Two qubits with Heisenberg exchange, and two modes with transverse and longitudinal coupling

With Pauli matrices X, Y, Z and untruncated oscillators a and b, in units of a's quantum,
H = 0.5(Z₁ + Z₂) − 0.5(X₁X₂ + Y₁Y₂ + Z₁Z₂) + a†a + b†b + 0.4(X₁ + X₂)(a + a†) + (0.6Z₁ + 0.3Z₂)(b + b†).
Bound the ground energy E from below, by sums of squares and by constraints on the ground state's moments.

Bounds are rounded outwards (lower ones down, upper ones up). Gaps and percentages come from the printed numbers, unless stated otherwise.

H is real and commutes with Z₁Z₂(−1)^(a†a). A Ritz state with up to 10 quanta gives E ≤ −2.41968129, which is S ≈ 0.920 below the uncoupled level at −1.500. Dropping the squares A†A with A = 0.4(X₁ + X₂) + a and A†A with A = 0.6Z₁ + 0.3Z₂ + b leaves −0.77 + 0.5(Z₁ + Z₂) − 0.82X₁X₂ − 0.5Y₁Y₂ − 0.86Z₁Z₂, so E ≥ −2.6800, a gap of 0.28 S.

Any other squares A†A may be dropped too, if what remains acts on the qubits alone. Letting A combine a, a†, b, b† and qubit operators of the same symmetry gives −2.4551, closing 86% of that gap. Further terms in A, the best pair first, with the runners-up in brackets:
iY₁b and iY₁b†: −2.4368, 93% closed (in their place, the pair with iY₁a would reach about −2.4368 and that with X₁b −2.4372).
X₁b and X₁b†: −2.4228, 99% closed (in their place, the pair with X₁Z₂b would reach about −2.4282 and that with X₂b −2.4308).
X₁X₂a and X₁X₂a†: −2.4212, 99% closed (in their place, the pair with Z₁Z₂a would reach about −2.4214 and that with Z₁a −2.4215).
iX₁Y₂a and iX₁Y₂a†: −2.42028, 99.8% closed (in their place, the pair with Z₁a would reach about −2.42028 and that with Z₁X₂b −2.42036).

Pruned and rounded, such a certificate is H = R + Σ Qᵢⱼvᵢ†vⱼ, with Q positive semidefinite and given by its lower triangle:
v = (X₁, iY₁, X₂, iY₁Z₂, iZ₁Y₂, a, a†, iY₁b, iY₁b†),
Q = [0.488; −0.223, 0.47; 0.251, −0.366, 0.316; −0.312, 0.277, −0.245, 0.255; 0.237, −0.398, 0.319, −0.259, 0.346; 0.27, −0.168, 0.27, −0.13, 0.151, 0.923; 0.13, −0.168, 0.13, −0.13, 0.151, 0, 0.077; −0.561, −0.045, −0.047, 0.27, −0.039, −0.011, −0.089, 0.987; −0.039, 0.045, −0.047, 0.03, −0.039, −0.089, −0.011, 0, 0.012].
v = (b),
Q = [0.001].
Expanding reproduces H's terms with oscillators, for example:
X₁a: 0.27 + 0.13 = 0.4
X₂a: 0.27 + 0.13 = 0.4
Z₁b: 0.561 + 0.039 = 0.6
Z₂b: 0.27 + 0.03 = 0.3
a†a: 0.923 + 0.077 = 1
b†b: 0.987 + 0.012 + 0.001 = 1
b: −0.045 + 0.045 = 0
iY₁a: 0.168 − 0.168 = 0
iY₁Z₂a: 0.13 − 0.13 = 0
iZ₁Y₂a: −0.151 + 0.151 = 0
What remains is R = −1.964 + 0.054(Z₁ − Z₂) − 0.484(X₁X₂ + Y₁Y₂) − 0.486Z₁Z₂, whose lowest eigenvalue gives E ≥ −2.453. This short version closes 87% of the first gap.

Allowing every A that is linear in the oscillators is the same as minimizing ⟨H⟩ over moments of degree 2 with all ⟨A†A⟩ ≥ 0, and gives −2.41981. An eigenstate also has ⟨[H, O]⟩ = 0, which that optimum violates. Of the most violated cases, these four gain most, with shares from unrounded bounds:
[H, Z₁b] = −0.6 − 0.3Z₁Z₂ − Z₁b − i(X₁Y₂b − Y₁X₂b) − 0.8i(Y₁ab + Y₁a†b) has the mean 7.8e-4. Imposed alone, it closes under 1% of what is left.
[H, Y₁Y₂b] = −0.6iX₁Y₂ − 0.3iY₁X₂ − i(X₁Y₂b + Y₁X₂b) − Y₁Y₂b + 0.8i(Y₁Z₂ab + Y₁Z₂a†b + Z₁Y₂ab + Z₁Y₂a†b) − 1.2i(X₁Y₂b² + X₁Y₂b†b) − 0.6i(Y₁X₂b² + Y₁X₂b†b) has the mean 0.0018. Imposed alone, it closes under 1% of what is left.
[H, Z₁Z₂b] = −0.3Z₁ − 0.6Z₂ − Z₁Z₂b − 0.8i(Y₁Z₂ab + Y₁Z₂a†b + Z₁Y₂ab + Z₁Y₂a†b) has the mean −7.4e-4. Imposed alone, it closes under 1% of what is left.
[H, X₁X₂b] = 0.3iX₁Y₂ + 0.6iY₁X₂ − X₁X₂b + i(X₁Y₂b + Y₁X₂b) + 0.6i(X₁Y₂b² + X₁Y₂b†b) + 1.2i(Y₁X₂b² + Y₁X₂b†b) has the mean −0.0011. Imposed alone, it closes under 1% of what is left.
A ground state has ⟨O†[H, O]⟩ ≥ 0 as well, since O cannot lower its energy. The cases that limit the fourth moments are
O = a²: ⟨0.8(X₁a†²a + X₂a†²a) + 2a†²a²⟩ ≤ 0.
O = ab: ⟨0.6Z₁a†b†a + 0.3Z₂a†b†a + 0.4(X₁a†b†b + X₂a†b†b) + 2a†b†ab⟩ ≤ 0.
O = b²: ⟨1.2Z₁b†²b + 0.6Z₂b†²b + 2b†²b²⟩ ≤ 0.

In the table O runs over the products whose commutator fits the degree, and ⟨Oᵢ†[H, Oⱼ]⟩ is a positive matrix.
constraints | moments | lower bound | gap/S | time
degree 2: squares | 65 | −2.41981 | 1.4e-4 | 20 ms
and [H, O] | 65 | −2.419765 | 9.1e-5 | 20 ms
and O†[H, O] | 65 | −2.419765 | 9.1e-5 | 50 ms
degree 4: squares alone | 291 | −2.41981 | 1.4e-4 | 0.2 s
and O†[H, O] for O = a², ab, b² | 291 | −2.4196893 | 8.7e-6 | 0.2 s
and [H, O] | 291 | −2.4196865 | 5.7e-6 | 0.3 s
and O†[H, O] | 291 | −2.41968132 | 3.3e-8 | 0.7 s
Squares of degree 4 alone gain nothing, as their quartic terms cannot cancel. The solver's residuals are bounded with the ground state's ‖aᵏψ‖ ≤ 0.8ᵏ and ‖bᵏψ‖ ≤ 0.9ᵏ, which follow from taking those powers for O. Maximizing ⟨H⟩ under the last row's constraints gives E ≤ −2.4196812 with no trial state.

With ⟨H⟩ held below the Ritz bound, the sixth row encloses these moments of the equal mixture of ground states:
moment | first row's optimum (uncertified) | proved
⟨Z₁⟩ | −0.962 | [−0.9623, −0.9621]
⟨Z₂⟩ | −0.952 | [−0.9521, −0.9520]
⟨X₁X₂⟩ | 0.093 | [0.0928, 0.0930]
⟨Y₁Y₂⟩ | −0.015 | [−0.0157, −0.0155]
⟨Z₁Z₂⟩ | 0.921 | [0.9216, 0.9218]
⟨X₁a⟩ | −0.150 | [−0.1503, −0.1502]
⟨X₂a⟩ | −0.172 | [−0.1717, −0.1716]
⟨Z₁b⟩ | −0.842 | [−0.8421, −0.8420]
⟨Z₂b⟩ | −0.832 | [−0.8321, −0.8320]